8 repelling beads joined by 12 springs

Classical beads a to h move in three dimensions. Each of the springs ab, ah, bc, bg, cd, cf, ch, de, dg, ef, fg, gh has the energy r²/2, and each of the 28 pairs of beads adds 1/r, r being their distance. Springs can cross. Enclose the lowest energy E₀.

Bounds are rounded outwards (lower ones down, upper ones up) after allowing for numerical error, which can move even a round value, the best c is rounded down, and energies in other dimensions are rounded up. Unless stated otherwise, gaps come from the printed bounds.

For any w > 0, 1/r ≥ m(w) − wr²/2 with m = (3/2)w^(1/3), and equality at w = 1/r³. Giving each pair a weight w leaves Σ m(w) plus a quadratic form in the positions, with the matrix Ω = L − L(w), where L is the springs' graph Laplacian and L(w) that of the weights. So Ω ⪰ 0 proves E₀ ≥ Σ m(w).

Equal weights. The degrees are 2, 3, 4, 3, 2, 3, 4, 3, and det(λ − L) = λ(λ − 1)(λ − 3)²(λ − 4)²(λ² − 9λ + 16). Its lowest nonzero root, 1, must cover the eigenvalue 8w of L(w), so w = 0.125 and E₀ ≥ 20.99.

Paths. There are 12, 11, 4, 1 pairs at graph distances D = 1, 2, 3, 4. Try w = c/D³. By Cauchy–Schwarz a pair's r² is at most D times the sum of r² along a shortest path, so it loads each spring there by c/D², shared equally among such paths. The loads, divided by c, are
bc bg cd cf ch dg fg gh: 1 + (25/12)/4 + 1/9 + (1/4)/16 = 1.6476
ab ah de ef: 1 + (4/3)/4 + 1/9 + (1/2)/16 = 1.4757
Loads up to 1 keep Ω ⪰ 0, so c ≈ 0.607. The unrounded c gives m ≈ 1.2700, 0.6350, 0.4233, 0.3175 and E₀ ≥ 24.23. Testing Ω directly allows c = 0.679, for 25.15.

Free weights. E is convex in the Gram matrix of the beads, so its minimum in 7 dimensions is easy to find, and its unrounded distances give the best w, here rounded down.
pairs | D | r | w | m | r in 3D
ab ah de ef | 1 | 1.174 | 0.618 | 1.2777 | 1.17
bc bg cd cf ch dg fg gh | 1 | 1.246 | 0.517 | 1.2039 | 1.25
ac ag ce eg | 2 | 2.018 | 0.121 | 0.7419 | 2.03
bd bf dh fh | 2 | 2.082 | 0.11 | 0.7187 | 1.91–2.26
bh df | 2 | 1.226 | 0.543 | 1.2237 | 1.21
cg | 2 | 1.058 | 0.843 | 1.4170 | 1.06
ad af be eh | 3 | 2.958 | 0.0386 | 0.5069 | 2.98
ae | 4 | 3.895 | 0.0169 | 0.3849 | 3.92
Ω has the diagonal 0.428, 0.546, 0.847, 0.546, 0.428, 0.546, 0.847, 0.546, and exact elimination finds only the positive pivots 0.428, 0.205, 0.128, 0.03, 0.007, 0.004, 0.003. So E₀ ≥ 26.861. Weights of 14 digits (<0.01 s) give 26.880, and with the best of 150 descents in 3D,
26.880 ≤ E₀ ≤ 26.902.

Relative to the upper bound, the gap is 22% with equal weights, 9.9% with paths, 6.5% with the best c and 0.082% with free weights. The relaxed optimum spans 4 dimensions (numerically), with Σx² = 11.2, 0.751, 0.751, 0.560 along its principal axes. The trial has Σx² = 11.3, 1.46, 0.557. Of the gap, from unrounded values, 0.1% is the quadratic form Ω, and the tangents lose 99.9%, led by the rows of bd (96.1%) and bh (2.6%). The best energies found in 1D (30.510) and in 2D (27.235) obey the same bound.